Bottom of the lowest band, from local energies, in a body-centred cubic lattice with space group I4₁32

A particle in the infinite continuum has H = −∇² + V, where

V = −0.8 C₁ − 2.5 C₂
C₁ = sin(x + y) + sin(x − y) + cyclic
C₂ = sin 2x cos y sin z + cyclic

Lengths are in units of a/2π and energies of (2πħ/a)²/2m, for a cube of side a. Reciprocal vectors G = (h, j, l) have integer entries with h + j + l even, and |G|² = h² + j² + l². Bound the least energy E₀, which is measured from V's mean. “+ cyclic” adds the two images, under x → y → z → x, of all the terms before it in its sum.

Bounds are rounded outwards (lower ones down, upper ones up). Percentages come from the printed numbers.

Term by term V ≥ −(0.8×6 + 2.5×3) = −12.3, and subdividing the cell proves V ≥ v = −6.16. To improve on E₀ ≥ −6.16, write H = (∇ + ∇S)†·(∇ + ∇S) + ε, with S real and periodic. Here ε = V + ∇²S − |∇S|² is the local energy of exp(−S). The first term is nonnegative and annihilates exp(−S), so min ε ≤ E₀ ≤ max ε (Barta).

Build S from C₁ and C₂. Each symmetrized wave C below has −∇²C = tC, so its coefficient in ∇Cᵢ·∇Cⱼ is that in CᵢCⱼ times (tᵢ + tⱼ − t)/2.

wave | t | size at most
C₁ | 2 | 6
C₂ | 6 | 3
C₃ = cos(2x + 2y) + cos(2x − 2y) + cyclic | 8 | 6
C₄ = sin 3x cos y − cos 3x sin z + cyclic | 10 | 6
C₅ = sin 2x sin 2y sin 2z | 12 | 1
C₆ = sin 3x sin 2y cos z − cos 3x sin y sin 2z + cyclic | 14 | 6
C₇ = cos 3x cos 2y sin z + sin 3x cos y cos 2z + cyclic | 14 | 6
C₈ = cos 4x + cos 4y + cos 4z | 16 | 3
C₉ = cos 4x cos 2y − cos 4x cos 2z + cyclic | 20 | 6
C₁₀ = cos 3x sin 3y sin 2z + cyclic | 22 | 3
C₁₁ = cos 4x cos 2y cos 2z + cyclic | 24 | 3

C₁² = 3 + 4 C₂ − (1/2) C₃, so |∇C₁|² = 6 − 4 C₂ + C₃
C₁C₂ = (1/2) C₁ + (1/2) C₄ + (3/2) C₅ − (1/2) C₇, so ∇C₁·∇C₂ = (3/2) C₁ − (1/2) C₄ − 3 C₅ + (3/2) C₇
C₂² = 3/8 + (1/4) C₂ − (1/16) C₃ + (1/4) C₆ − (1/8) C₈ − (1/8) C₉ − (1/4) C₁₀ + (1/8) C₁₁, so |∇C₂|² = 9/4 + (3/4) C₂ − (1/8) C₃ − (1/4) C₆ + (1/4) C₈ + (1/2) C₉ + (5/4) C₁₀ − (3/4) C₁₁

For S = s₁C₁ + s₂C₂, ε has mean −6 s₁² − 2.25 s₂², and its terms include C₁ times −0.8 − 2 s₁ − 3 s₁s₂ and C₂ times −2.5 − 6 s₂ + 4 s₁² − 0.75 s₂².

The coefficients −0.4 and −5/12 would make ∇²S cancel V. Tuned for a term-by-term estimate, S = −0.45 C₁ − 0.081 C₂ gives
ε = −1.22976225 − 0.00935 C₁ − 1.20892075 C₂ − 0.201679875 C₃ + 0.03645 C₄ + 0.2187 C₅ + 0.00164025 C₆ − 0.10935 C₇ − 0.00164025 C₈ − 0.0032805 C₉ − 0.00820125 C₁₀ + 0.00492075 C₁₁.
The waves add up to at most 6.061 in size, so E₀ ≥ −7.30, which is no better than v.

Tuned for the true minimum, S = −0.19 C₁ − 0.35 C₂ gives
ε = −0.492225 − 0.6195 C₁ − 0.347475 C₂ − 0.0207875 C₃ + 0.0665 C₄ + 0.399 C₅ + 0.030625 C₆ − 0.1995 C₇ − 0.030625 C₈ − 0.06125 C₉ − 0.153125 C₁₀ + 0.091875 C₁₁.
Subdivision proves −2.37 ≤ ε ≤ 0.8 everywhere.

Since min ε is concave in S, it can be maximized numerically, and then proved by subdivision. The listed waves join S in order of their terms' sizes in the last ε above. The shortfall is measured from the upper end of −1.711 ≤ E₀ ≤ −1.710, which Ritz's method and a Schur complement give in 636 fully symmetric functions (the ground state is positive, so it has that symmetry).

waves in S | rounded coefficients of C₁, C₂ | E₀ ≥ | relative shortfall | time
C₁ and C₂ | −0.20, −0.35 | −2.37 | 39% | 1.7 s
+ C₇, C₁₀ | −0.32, −0.30 | −1.97 | 15% | 0.6 s
+ C₄, C₅, C₉ | −0.31, −0.40 | −1.90 | 11% | 0.8 s
+ C₃, C₆, C₈, C₁₁ | −0.46, −0.21 | −1.84 | 7.6% | 0.8 s

Second-order perturbation theory gives −0.8²×3/2 − 2.5²×(3/8)/6 ≈ −1.351, which is provably too high, by about 21% of |E₀|.

Scale V by λ, and compare the first row's bound and relative shortfall with those of the Schur complement on the 3 functions of least t, which lowers λV among the rest to a floor proved afresh for each λ. Barta's bounds use the unrounded coefficients.

λ | E₀ at most | floor of λV | rounded coefficients in S | Barta | Schur
0.25 | −0.10044 | −1.54 | −0.11, −0.10 | −0.209 (108%) | −0.10057 (0.13%)
1 | −1.710 | −6.16 | −0.20, −0.35 | −2.37 (39%) | −1.82 (6.4%)
4 | −13.6 | −24.7 | −0.19, −0.99 | −15.3 (13%) | −19.7 (45%)
16 | −74.3 | −98.5 | −0.05, −2.4 | −77.3 (4.0%) | −104.5 (41%)

Barta's bound is the higher only at λ = 4 and 16.